Frustrating spins 1/2 and 1 on a doubly bridged pair of tetrahedra

Sites 1, 2, 3, 5, 7, 8 have spin s = 1/2; sites 4, 6 have spin s = 1. H = Σ J Sᵢ·Sⱼ over 14 bonds:
J = 3 on 3–4, 5–6
J = 1 on 1–3, 2–3, 3–6, 4–5, 5–7, 5–8
J = x on 1–2, 1–4, 2–4, 6–7, 6–8, 7–8
As x rises from 0, bound the first point x* at which the ground state's total spin changes.

Bounds are rounded outwards (lower ones down, upper ones up), and the intercepts and slopes of the states' lines are rounded up. Percentages come from the printed bounds.

Write H = A + xB. For x ≤ 0, Lieb–Mattis applies to the sublattices {1,2,4,6,7,8} and {3,5}, of spins 4×1/2 + 2×1 = 4 and 2×1/2 = 1, so S = 3. Let E be the lowest energy with S = 3, and F that of the other 5 sectors. Certified diagonalization (<0.1 s) gives, at x = 0:
S | multiplets | energy ≥ | slope ⟨B⟩ ≤
0 | 19 | −6.326 | 0.751
1 | 43 | −6.713 | 1.089
2 | 40 | −6.973 | 1.705
3 | 22 | −7.230 | 2.298
4 | 7 | −1.761 | 2.331
5 | 1 | 4.999 | 2.501

Split B into solvable pieces, with S(…) summing spins:
  0.5 S(1,2,4)² ≥ 0; likewise S(6,7,8)²
Subtract the squares' s(s+1) terms, 2×0.75 + 1×2 = 3.5. So B ≥ −3.5. By Weyl, F ≥ −6.973 − 3.5x while E's state at x = 0 gives E ≤ −7.229 + 2.298x, so x* ≥ 0.256/5.798 ≥ 0.0441.

E and F are concave, so they lie above their chords and below their states' lines ⟨A⟩ + x⟨B⟩. The spin holds while one of E's lines is under F's chords, and has changed once one of F's lines is under E's chords. A coarse scan first finds the spin changed at x = 0.5, so start there.
x = 0.5: E ≥ −6.105 with line −7.2 + 2.192x, and F ≥ −7.294 (S = 1) with line −6.543 − 1.499x.
  −7.229 + 2.298x minus F's chord is −0.256 at 0 and 1.214 at 0.5, so x* ≥ 0.5×0.256/1.47 ≥ 0.087.
  −6.543 − 1.499x minus E's chord is 0.687 at 0 and −1.1875 at 0.5, so x* ≤ 0.5×0.687/1.8745 ≤ 0.184.
x = 0.15: E ≥ −6.887 with line −7.227 + 2.272x, and F ≥ −6.823 (S = 2) with line −6.878 + 0.375x.
  [0, 0.15] is safe: at worst, at 0.15, −6.886 < −6.823.
  −7.227 + 2.272x minus F's chord is −0.0632 at 0.15 and 1.203 at 0.5, so x* ≥ 0.15 + 0.35×0.0632/1.2662 ≥ 0.167.
  −6.543 − 1.499x minus E's chord is 0.11915 at 0.15 and −1.1875 at 0.5, so x* ≤ 0.15 + 0.35×0.11915/1.30665 ≤ 0.182.
x = 0.19: E ≥ −6.7956 with line −7.2257 + 2.2643x, and F ≥ −6.8283 (S = 1) with line −6.5432 − 1.4999x.
  −7.2257 + 2.2643x minus F's chord is −0.063055 at 0.15 and 0.032817 at 0.19, so x* ≥ 0.15 + 0.04×0.063055/0.095872 ≥ 0.1763.
  −6.5432 − 1.4999x minus E's chord is 0.118815 at 0.15 and −0.032581 at 0.19, so x* ≤ 0.15 + 0.04×0.118815/0.151396 ≤ 0.1814.
x = 0.18: E ≥ −6.8183 with line −7.2261 + 2.2662x, and F ≥ −6.8133 (S = 1) with line −6.5432 − 1.4999x.
  [0.15, 0.18] is safe: at worst, at 0.18, −6.818 < −6.814.
  −7.2261 + 2.2662x minus F's chord is −0.004884 at 0.18 and 0.032778 at 0.19, so x* ≥ 0.18 + 0.01×0.004884/0.037662 ≥ 0.1812.

So 0.1812 ≤ x* ≤ 0.1814. The width is 0.11% of the lower end, and Weyl's bound reached 24% of that end. To first order in x, S = 1 would cross at (−6.713 + 7.23)/(2.298 − 1.089) ≈ 0.428. Classical spins start to cant near 0.250. Further diagonalization finds a ground state with S = 1 at x = 0.182 and 0.5; S = 0 at x = 1 and 1.5; S = 1 at x = 2, 3, 5 and 10.